Boundary terms in a cluster bound for the extended Hubbard model on the honeycomb bilayer at n = 5/8

Spin-½ electrons move on an infinite two-dimensional lattice with sites A, B, C and D in each cell. Each cell's bonds, with the far end's cell offset in brackets, are of two types:
  α: A–B, C–D, B–A(1,0), D–C(1,0), B–A(0,1), D–C(0,1), with t = 1
  β (between the layers): A–C, B–D, with t = 1.5
Each site has four bonds.

  H = Σ_bonds [−t T_ij + V n_i n_j] + Σ_sites U d_i,

with T_ij = Σ_σ (c†_iσ c_jσ + h.c.), n_i = n_i↑ + n_i↓ and d_i = n_i↑ n_i↓. Here V = 1.5 and U = 8. There are n = 5/8 electrons per site, or 5/2 per cell, and e is the ground-state energy per site.

Take the cluster A00 B00 C00 D00 A01 A10, with sites numbered 1 to 6 in that order. Sites are named by position, so B10 is site B of cell (1,0). Which equalities between the means of equivalent operators raise its lower bound on e most, starting from equal weights?

Bounds are rounded outwards (lower ones down, upper ones up). Gaps and percentages come from the printed numbers.

Averaging a ground state over the lattice's symmetries keeps its energy and gives equivalent terms equal means. All sites are equivalent. So if a cluster operator h has the same total coefficient, for each type of term, as one cell of H − μ Σ n_i, then 4e − 2.5μ = ⟨h⟩, which is at least the lowest level λ of h over all sectors of particle number and Sᶻ. Each bound has its own best μ, and a cluster's means refer to a mixture of the lowest states of h with the right density. The cluster has the bonds α 12 25 26 34, β 13 24. Equal weights give
  h = −1.5(T_12 + T_13 + T_24 + T_25 + T_26 + T_34) + (16/3)(d_1 + d_2 + d_3 + d_4 + d_5 + d_6) + 2.25(n_1 n_2 + n_2 n_5 + n_2 n_6 + n_3 n_4) + 1.5(n_1 n_3 + n_2 n_4) − μ[(2/3)(n_1 + n_2 + n_3 + n_4 + n_5 + n_6)],
and e ≥ −1.0477 at μ ≈ 1.36. The largest sector has 400 states. Some of the means that should agree are (uncertified)
  d_1 0.023, d_2 0.031, d_3 0.062, d_4 0.021, d_5 0.010;
  T_12 0.567, T_25 0.721, T_34 1.095;
  n_1 n_2 0.137, n_2 n_5 0.177, n_3 n_4 0.171;
  T_13 1.081, T_24 0.519;
  n_1 n_3 0.220, n_2 n_4 0.141;
  n_1 0.608, n_2 0.354, n_3 0.620, n_4 0.565, n_5 0.802.

Upper bounds come from trial states. Uncorrelated sites, filled at random so as to minimize just the on-site terms, have energy 75/64. A Hartree–Fock state in a doubled cell (local spins up to 0.38, a net spin of 0.06 per site, densities that differ by up to 0.67 on equivalent sites) gives e ≤ −0.0486. Separate strips holding 7/8 of the bonds, in matrix-product states of bond dimension 120, give e ≤ −0.1601. A gap is the distance from a lower bound to −0.1601, relative to the energy 75/64 + 0.1601 ≈ 1.3320 gained over the uncorrelated sites.

If operators F and G are equivalent in the lattice, a multiple of F − G may be added to h, and the best one forces ⟨F⟩ = ⟨G⟩. Below, operators are averaged over the permutations generated by (5 6). We write X_ij = Σ_σ (c†_iσ c_jσ + h.c.) n_i,−σ and Y_ij = Σ_σ (c†_iσ c_jσ + h.c.)(n_i,−σ − n_j,−σ)². For the five types of operator whose means disagree most, among simple ones on up to three orbitals, imposing just the most violated relation gives
  T_14 − T_45, with mean 0.851: e ≥ −0.9353;
  n_5 T_14 − n_1 T_45, with mean 0.729: e ≥ −0.9320;
  T_56 − T_15, with mean 0.578: e ≥ −1.0209;
  T_13 − T_24, with mean 0.562: e ≥ −0.9737;
  T_34 − T_12, with mean 0.528: e ≥ −0.9741.
Each step below makes such trials and keeps the best, reoptimizing all coefficients. An arrow is a translation, and ~ another symmetry.
step | F | G | their sites | ⟨F⟩, ⟨G⟩ before | both after | lower bound | its rise as a share of the starting gap
1 | n_5 T_14 | n_1 T_45 | A01 A00 D00 ~ A00 D00 A01 | 0.756, 0.027 | 0.311 | −0.9320 | 13%
2 | n_5 | n_2 | A01 ~ B00 | 0.778, 0.345 | 0.613 | −0.8581 | 8.3%
3 | T_25 | T_12 | B00 A01 ~ A00 B00 | 0.981, 0.421 | 0.805 | −0.8011 | 6.4%
4 | n_2 T_56 | n_2 T_15 | B00 A01 A10 ~ B00 A00 A01 | 0.232, −0.055 | 0.054 | −0.7877 | 1.5%
5 | X_21 | X_52 | B00 A00 ~ A01 B00 | 0.286, 0.081 | 0.171 | −0.7275 | 6.8%
6 | T_14 | T_45 | A00 D00 ~ D00 A01 | 0.439, 0.322 | 0.451 | −0.7207 | 0.8%
7 | X_25 | X_43 | B00 A01 ~ D00 C00 | 0.261, 0.102 | 0.233 | −0.7086 | 1.4%
8 | Y_34 | Y_12 | C00 D00 ~ A00 B00 | 0.432, 0.239 | 0.331 | −0.6957 | 1.5%
9 | n_1 T_34 | n_4 T_25 | A00 C00 D00 ~ D00 B00 A01 | 0.509, 0.354 | 0.446 | −0.6894 | 0.7%

At step 2 the largest mismatch, 0.598 between T_56 and T_15, would have gained 0.0176, against 0.0739 for the one kept. Steps 1, 4, 5, 6, 7, 8 and 9 bring in operators that h did not contain. Rounded to three decimals, the final certificate, at μ = 3.724, adds to h
  −0.159(n_5 T_14 − n_1 T_45) + 2.415(n_5 − n_2) + 0.786(T_25 − T_12) + 0.244(n_2 T_56 − n_2 T_15) + 1.999(X_21 − X_52) + 0.7(T_14 − T_45) + 1.197(X_25 − X_43) + 0.506(Y_34 − Y_12) + 0.328(n_1 T_34 − n_4 T_25).
With 0, 1, 2, … electrons the lowest levels are about 0.00, −7.13, −11.38, −12.067, −12.068, −12.068, −10.40, −6.61, −2.27, 5.13, 16.28, 32.22, 50.21. The proved minimum gives e ≥ [−12.0679 + 3.724 × 2.5]/4 ≥ −0.6895. A separate certificate, not shown, has less rounded coefficients, and its own minimum over all particle numbers gives −0.6894.

Optimizing the weights of H's terms imposes 14 relations and gives −0.6985. Whole families, with S_i the spin at i, P_ij = c†_i↑ c†_i↓ c_j↓ c_j↑ + h.c., S_ij = ½ c†_i σ c_j + h.c. (σ being the Pauli matrices) and R_kij = c†_k↑ c†_k↓ (c_i↓ c_j↑ + c_j↓ c_i↑) + h.c., add to that:
family | more relations | lower bound | share of that gap closed
+ n_k T_ij | 22 | −0.6124 | 16%
+ R_kij | 22 | −0.6255 | 14%
+ S_k·S_ij | 22 | −0.6257 | 14%
+ X_ij | 16 | −0.6265 | 13%
+ T_ij | 3 | −0.6284 | 13%
+ n_k S_i·S_j | 22 | −0.6323 | 12%
+ Y_ij | 6 | −0.6430 | 10%
+ d_k T_ij | 22 | −0.6497 | 9.1%
+ S_i·S_j | 6 | −0.6530 | 8.5%
+ P_ij | 6 | −0.6610 | 7.0%
+ n_i n_j | 3 | −0.6674 | 5.8%
+ n_i d_j | 16 | −0.6762 | 4.1%
+ n_k n_i n_j | 7 | −0.6804 | 3.4%
+ d_k S_i·S_j | 22 | −0.6863 | 2.3%
+ d_i d_j | 6 | −0.6968 | 0.3%
+ the families on up to two orbitals together | 62 | −0.6018 | 18%
The first eight families' largest mismatches at the optimized weights are n_4 T_56 0.660 against n_4 T_15 −0.004; R_412 0.190 against R_234 0.024; S_3·S_12 −0.041 against S_1·S_34 −0.282; X_56 0.293 against X_15 0.038; T_56 1.048 against T_15 0.089; n_4 S_1·S_5 0.0004 against n_4 S_5·S_6 −0.157; Y_56 0.595 against Y_15 0.052; d_1 T_56 0.041 against d_5 T_16 −0.012.
The last row took 4 s from a warm start, and the nine chosen relations reach 80% of its gain over their starting point.

The gap 0.4417 of the best bound splits among the terms of H by the difference of their uncertified means:
term | coefficient per site | mean in the bound | in the best trial state | part of the gap
d_i | 8 | 0.0396 | 0.0305 | −0.0728
T_ij on α bonds | −1.5 | 0.7834 | 0.3887 | 0.5921
n_i n_j on α bonds | 2.25 | 0.2736 | 0.3360 | 0.1404
T_ij on β bonds | −0.75 | 0.7559 | 1.0397 | −0.2129
n_i n_j on β bonds | 0.75 | 0.2767 | 0.2698 | −0.0052
These approximate parts add up to 0.4416.

Result: −0.6018 ≤ e ≤ −0.1601, a gap of 33%. The lower bound comes from adding the families on up to two orbitals together, by a separate certificate that is not shown. The best mean-field energy found, −0.0486, is too high by 0.1115 to 0.5532.